Density-matrix conditions for divinyl ketone in the Hubbard model

The molecule is C₅H₆O, with the SMILES C=CC(=O)C=C. Its six heavy atoms, numbered in that order, have one π orbital each, and the five bonds are 1–2–3–4, 5–6 and 3–5. The Hamiltonian is H = −t Σ hᵢⱼ + Σ εᵢnᵢ + U Σ nᵢ↑nᵢ↓, where hᵢⱼ = Σσ (c†ᵢσ cⱼσ + h.c.) hops along a bond. Here t = 1 and U = 8, so energies are in units of t. The site energy εᵢ is −1 on oxygen 4, and 0 elsewhere.

We bound E₀, the lowest energy of this finite lattice model with six π electrons and any spin, by minimizing ⟨H⟩ under conditions that every two-electron density matrix obeys. The dual solutions are verified in interval arithmetic.

Bounds are rounded outwards (lower ones down, upper ones up). Gaps, gains and their percentages come from the printed numbers.

The Hückel levels are −2.115, −1 (twice), 0.254, 1 and 1.861, so six free electrons close a shell below a gap of 1.254. The best determinant found, which breaks spin symmetry with |n↑ − n↓| up to 0.97, gives E₀ ≤ −2.2340 and a Lanczos vector of spin 0 over 400 determinants gives E₀ ≤ −2.7657, a correlation energy of 0.5317.

Averaged over spin rotations and the symmetry (1↔6, 2↔5), the one- and two-electron density matrices have 204 distinct entries, which fix ⟨H⟩ and are tied by ⟨Σnᵢ⟩ = 6 and ⟨c†c(Σnᵢ − 6)⟩ = 0. Condition D asks for ⟨A†A⟩ ≥ 0 for every combination A of products cc, which gives blocks of 21 singlet and 15 triplet pairs. Alone, it lets all 15 electron pairs take the ground state of two electrons with the one-body terms divided by 5. That energy is at least −0.6729 for a singlet and −0.6230 for a triplet, so E₀ ≥ 15×(−0.6729) = −10.0935. This puts 4.83 electrons in one orbital.

Q does the same for c†c†, and G for c†c less a constant, with 36 charge and 36 spin operators. T1 and T2 ask for ⟨A†A + AA†⟩ ≥ 0 with A made of ccc or of c†cc, in which three-electron terms cancel; T2 has 216 spin-½ and 90 spin-3/2 operators. Symmetry splits the blocks further.

conditions | largest block | seconds | E₀ ≥ | gap/correlation energy
DQ | 13 | 0.1 | −4.182 | 266%
DG | 20 | 0.3 | −2.983 | 41%
DQG | 20 | 0.3 | −2.9513 | 35%
DQG + T1 | 36 | 0.7 | −2.7953 | 5.6%
DQG + T2 terms within a bond | 22 | 0.4 | −2.9347 | 32%
DQG + T2 terms on any two atoms | 52 | 0.7 | −2.7896 | 4.5%
DQG + T1 + T2 | 112 | 3.4 | −2.7710 | 1.0%

The optima found violate the missing conditions by these lowest eigenvalues, for A with a unit vector of coefficients over distinct products of spin orbitals.

optimum | Q (singlet, triplet) | G (charge, spin) | T1 (spin ½, 3/2) | T2 (spin ½, 3/2)
D | −1.7, −1.7 | −3.0, −9.7 | −1.9, −1.9 | −9.7, −9.7
DQ | imposed | −0.73, −0.73 | −0.23, −0.16 | −0.81, −0.72
DG | −0.037, −0.0024 | imposed | −0.11, −0.040 | −0.15, −0.090
DQG | imposed | imposed | −0.096, −0.035 | −0.14, −0.085
DQG + T1 | imposed | imposed | imposed | −0.028, −0.023

A most violated T2 operator at the DQG optimum has 0.03%, 91.87% and 8.10% of its weight on one, two and three atoms. Of the 0.1803 that T1 and T2 gain together, T1 alone brings 87% and T2 within bonds 9%. Taking one block out of DQG lowers its unrounded bound by 0.163 for G's spin block, 0.043 for G's charge block, 0.031 for Q's singlets and 0.018 for D's singlets, and by under 0.001 for D's triplets or Q's triplets. Some of the uncertified optimal moments compare with the symmetry-averaged trial state's as follows.

moment | DQ | DQG | all five | trial state
⟨n₁⟩ | 0.997 | 0.999 | 1.000 | 1.000
⟨n₂⟩ | 0.998 | 0.998 | 0.999 | 0.999
⟨n₃⟩ | 0.990 | 0.992 | 0.989 | 0.989
⟨n₄⟩ | 1.020 | 1.015 | 1.013 | 1.013
⟨n₁↑n₁↓⟩ | 0.029 | 0.025 | 0.025 | 0.025
⟨n₂↑n₂↓⟩ | 0.030 | 0.036 | 0.037 | 0.037
⟨n₃↑n₃↓⟩ | 0.029 | 0.043 | 0.043 | 0.042
⟨n₄↑n₄↓⟩ | 0.044 | 0.031 | 0.032 | 0.032
⟨h₁₂⟩ | 1.310 | 0.812 | 0.836 | 0.842
⟨h₂₃⟩ | 0.408 | 0.568 | 0.446 | 0.429
⟨h₃₄⟩ | 1.248 | 0.745 | 0.789 | 0.801
⟨S₁·S₂⟩ | −1.492 | −0.612 | −0.634 | −0.642
⟨S₂·S₃⟩ | −0.211 | −0.301 | −0.210 | −0.195
⟨S₃·S₄⟩ | −1.342 | −0.531 | −0.563 | −0.578
natural occupation 2 | 1.686 | 1.445 | 1.431 | 1.435
natural occupation 3 | 1.685 | 1.282 | 1.317 | 1.324
natural occupation 4 | 0.315 | 0.718 | 0.686 | 0.679
natural occupation 5 | 0.314 | 0.555 | 0.568 | 0.565

As the electron number N varies, the first three rungs give these lower bounds.

N | best determinant | trial spin | E₀ ≤ | DQ | DG | DQG | last gap/correlation energy
4 | −3.985 | 1 | −4.507 | −5.219 | −4.805 | −4.760 | 48%
5 | −3.203 | 1/2 | −3.985 | −5.363 | −4.592 | −4.472 | 62%
6 | −2.2340 | 0 | −2.7657 | −4.182 | −2.983 | −2.9513 | 35%
7 | 4.362 | 1/2 | 3.664 | 2.289 | 1.539 | 3.235 | 61%
8 | 11.588 | 0 | 10.830 | 9.838 | 7.560 | 10.510 | 42%